The transverse-field Ising model on an open chain of 15, at Γ = 4

With Pauli matrices on 15 sites, H = C − Γ Σ Xᵢ and C = Σ J ZᵢZⱼ over 14 bonds:
J = 2 on 5–6, 6–7, 10–11, 14–15
J = 1 on 7–8, 8–9, 13–14
J = −1 on 1–2, 2–3, 3–4, 4–5, 9–10, 11–12, 12–13
Bound the lowest energy E₀.

Bounds are rounded outwards (lower ones down, upper ones up), and the values g(b) are rounded down before they are summed. Errors come from the printed bounds.

C is least, −18, in 2 configurations, such as {1…5,7,9,10,14} down. So −18 − 15×4 = −78 ≤ E₀ ≤ −60, the energy with every X = 1. Give each site half of its bonds' energy, of size at most ½Σ|J|. Xᵢ anticommutes with that, so E₀ ≥ −√(4² + 0.5²) − 8×√(4² + 1²) − 5×√(4² + 1.5²) − √(4² + 2²) ≥ −62.849.

No off-diagonal element is positive, so E₀ ≥ min Hψ/ψ over configurations, for any ψ > 0 (Barta). Take ψ = r^(C/2) with r = 0.8845. If flipping site i raises C by 2bᵢ, then Hψ/ψ = Σ g(bᵢ) with g(b) = −b/2 − 4×0.8845ᵇ, which is at least −4.449 at b = 4, −4.268 at 3, −4.13 at 2, −4.038 at 1, −4 at 0, −4.023 at −1, −4.113 at −2, −4.281 at −3, −4.536 at −4. The worst configuration at 8 of the 19 values of C:
C | configurations | down spins of the worst | Hψ/ψ
−18 | 2 | {1…5,7,9,10,14} | g(4) + 5g(3) + 8g(2) + g(1) ≥ −62.867
−16 | 20 | {2,3,4,5,7,9,10,14} | g(4) + 5g(3) + 7g(2) + g(0) + g(−1) ≥ −62.722
−14 | 98 | {1,3,4,5,7,9,10,14} | g(4) + 5g(3) + 6g(2) + g(0) + g(−1) + g(−2) ≥ −62.705
−6 | 2648 | {1,2,3,4,9,10,14} | 3g(3) + 6g(2) + g(1) + 2g(0) + 2g(−3) + g(−4) ≥ −62.72
0 | 4984 | {2,4,9,10,14} | 3g(3) + 4g(2) + g(0) + g(−1) + 3g(−2) + 2g(−3) + g(−4) ≥ −62.784
6 | 2648 | {4,10,11,14} | g(3) + 3g(2) + g(1) + 2g(0) + 3g(−2) + 4g(−3) + g(−4) ≥ −62.695
12 | 320 | {5…9,12} | 2g(2) + g(1) + g(0) + 5g(−2) + 5g(−3) + g(−4) ≥ −62.804
18 | 2 | {1,3,5…9,12} | g(−1) + 8g(−2) + 5g(−3) + g(−4) ≥ −62.868
The other 11 values of C give at least −62.787, so Barta's bound is E₀ ≥ −62.868.

The eigenvector certifies −61.62786 ≤ E₀ ≤ −61.62785. It has mean X ≈ 0.97, and weight ≈ 0.00056 on the 2 minima of C. Optimized Barta and Rayleigh bounds, with sizes counted after symmetry, and errors from that upper end relative to the 1.62785 that it gains below −60:
  log ψ ∝ C (1 parameter): −62.862 (76%) and −61.617 (0.67%)
  a weight per bond (14 parameters): −62.800 (72%) and −61.617 (0.67%)
  + ZᵢZⱼ at distance 2 (27 parameters, 1 s): −61.795 (10%) and −61.62763 (0.014%)
  + all ZᵢZⱼ (105 parameters, 23 s): −61.648 (1.2%) and −61.62785 (<0.01%)
  + any function of each bᵢ (105 parameters, 10 s): −61.648 (1.2%) and −61.62785 (<0.01%)
Minimizing ⟨H⟩ subject only to ⟨O†O⟩ ≥ 0 needs no enumeration. It gives −61.649 (1.3%; 330 moments) with O spanned by 1 and single Paulis and −61.649 (1.3%; 590 moments, 0.1 s) with bond ZZ too.

The two simple lower bounds at other fields, each retuned:
Γ | anticommutation ≥ | r | Barta ≥ | E₀ ≤
0.25 | −18.43 | 0.45 | −18.65 | −18.21
1 | −23.69 | 0.669 | −23.95 | −21.70
3 | −48.72 | 0.851 | −48.76 | −47.17
10 | −151.17 | 0.9514 | −151.18 | −150.65